Order of two Bloch levels at H in a body-centred cubic lattice with space group Im3̄m

A particle in the infinite continuum has H = −∇² + V, with

V = −0.4 C₁
C₁ = cos(x + y) + cos(x − y) + cyclic

Lengths are in units of a/2π and energies of (2πħ/a)²/2m, for a cube of side a. Reciprocal vectors G = (h, j, l) have integer entries with h + j + l even, and |G|² = h² + j² + l².

At Bloch vector k = (1, 0, 0), sector A is even under (x, y, z) → (x, −y, z) and (x, y, −z), and odd under (−y, −x, z). Sector B is even under (−x, y, z) and (−y, −x, z), and odd under (x, y, −z). Bound their lowest levels, E_A and E_B, and Δ = E_B − E_A. “+ cyclic” adds the two images, under x → y → z → x, of all the terms before it in its sum.

Bounds are rounded outwards (lower ones down, upper ones up). Percentages and bounds on Δ come from the printed numbers.

Term by term, V ≥ v = −(0.4×6) = −2.4.

Sector A has symmetrized waves of kinetic energy 1, 5, 5, …, of which six are needed.

function | kinetic energy t | mean square
f₁ = cos x − cos y | 1 | 1
f₂ = cos 2x cos y − cos x cos 2y | 5 | 1/2
f₃ = cos 2x cos z − cos 2y cos z | 5 | 1/2
f₄ = cos 3x − cos 3y | 9 | 1
f₅ = cos 3x cos y cos z − cos x cos 3y cos z | 11 | 1/4
f₆ = cos 3x cos 2y − cos 2x cos 3y | 13 | 1/2

C₁f₁ = −f₁ + f₂ + f₃
Vf₁ = 0.4 f₁ − 0.4 f₂ − 0.4 f₃
C₁f₂ = (1/2) f₁ − (1/2) f₂ + f₃ + (1/2) f₄ + f₅ + (1/2) f₆
Vf₂ = −0.2 f₁ + 0.2 f₂ − 0.4 f₃ − 0.2 f₄ − 0.4 f₅ − 0.2 f₆

So f₁ has energy θ = 1 + 0.4 = 1.4, and squared couplings (after normalization) w₂ = 0.4²/2 = 0.08 and w₃ = 0.4²/2 = 0.08. Orthogonal to f₁ and f₂, H ≥ t + v ≥ 5 − 2.4 = 2.6. So E = 1.301 is a lower bound if the Schur complement of H − E on f₁ and f₂ is nonnegative. Each other function lowers that by at most the product of its couplings over t + v − E, which leaves [[a, b], [b, c]], with
a = 0.099 − 0.08/1.299 ≥ 0.0374
c = 1.9495 − 0.08/1.299 − 0.04/5.299 − 0.04/7.299 − 0.02/9.299 ≥ 1.8727
|b| = |−0.2 − 0.08/1.299| ≤ 0.2616
As a > 0 and ac ≥ b², E_A ≥ 1.301. From above, f₁ + u f₂ has energy (1.4 − 0.4 u + 2.6 u²)/(1 + 0.5 u²), and u = 0.1 gives E_A ≤ 1.380.

Sector B starts at t = 1, 3, 5, …, of which six are needed.

function | t | mean square
g₁ = sin z | 1 | 1/2
g₂ = cos x cos y sin z | 3 | 1/8
g₃ = cos 2x sin z + cos 2y sin z | 5 | 1/2
g₄ = cos x sin 2z + cos y sin 2z | 5 | 1/2
g₅ = cos 2x cos 2y sin z | 9 | 1/8
g₆ = cos 2x cos y sin 2z + cos x cos 2y sin 2z | 9 | 1/4

C₁g₁ = 2 g₂ + g₄
Vg₁ = −0.8 g₂ − 0.4 g₄
C₁g₂ = (1/2) g₁ + (1/2) g₃ + (1/2) g₄ + (1/2) g₅ + (1/2) g₆
Vg₂ = −0.2 g₁ − 0.2 g₃ − 0.2 g₄ − 0.2 g₅ − 0.2 g₆

Here θ = 1, and w₂ = 0.8²/4 = 0.16 and w₄ = 0.4² = 0.16. Keeping g₁ and g₂, with E = 0.792 below 5 − 2.4:
a = 0.208 − 0.16/1.808 ≥ 0.1195
c = 0.552 − 0.08/1.808 − 0.03/5.808 ≥ 0.5025
|b| = |−0.2 − 0.08/1.808| ≤ 0.2443
As a > 0 and ac ≥ b², E_B ≥ 0.792. From above, g₁ + u g₂ has energy (1 − 0.4 u + 0.75 u²)/(1 + 0.25 u²), and u = 0.39 gives E_B ≤ 0.923.

So far −0.588 ≤ Δ ≤ −0.378, which already puts B lower. Now let P project on a sector's n functions of least kinetic energy, listed above or not. Ritz's upper bound ignores the rest. Schur's lower bound keeps the couplings to them, but lowers V to −2.4 among them. Aronszajn's lowers W = V + 2.4 ≥ 0 to WP(PWP)⁻¹PW, and also bounds the second level, which Temple's inequality needs.

sector | n | Ritz (upper) | Schur | Aronszajn | Temple | (upper − best lower)/splitting | time
A | 1 | 1.40 | 1.27 | 1.28 | 1.26 | 24% | 5 ms
A | 4 | 1.35211 | 1.35115 | 1.35118 | 1.35030 | 0.19% | 5 ms
A | 10 | 1.3513823 | 1.3513794 | 1.3513795 | 1.3513706 | 0.00057% | 4 ms
B | 1 | 1.00 | 0.33 | 0.38 | −0.81 | 126% | 5 ms
B | 4 | 0.8607 | 0.8575 | 0.8577 | 0.8516 | 0.61% | 5 ms
B | 9 | 0.85840 | 0.85826 | 0.85827 | 0.85779 | 0.026% | 5 ms
B | 20 | 0.85829120 | 0.85829117 | 0.85829117 | 0.85829090 | 6.1×10⁻⁶% | 6 ms

Hence −0.49309113 ≤ Δ ≤ −0.49308830, and B is lower. Among all the levels at this k (uncertified), E_A is shared by bands 5 and 6 and E_B is shared by bands 2 to 4.

First-order perturbation theory gives Δ = −0.4. Second order gives 1.4 − 0.16/4 ≈ 1.3600 for A, which is provably too high, by about 1.7% of |Δ|. For B it gives 1 − 0.16/2 − 0.16/4 ≈ 0.8800, which is provably too high, by about 4.4% of |Δ|.

Against E_A ≈ 1.351380 (from a more precise calculation), at n = 4 the Ritz value, 1.352101, is 0.000721 too high and the Schur bound, 1.351152, is 0.000228 too low. The omitted part of the state has mean kinetic energy 9.9 and mean potential −0.6 (uncertified), where the bound assumes −2.4. Giving every omitted function the least of their kinetic energies, 9, makes the Schur bound 1.350979, which multiplies its error by 1.8.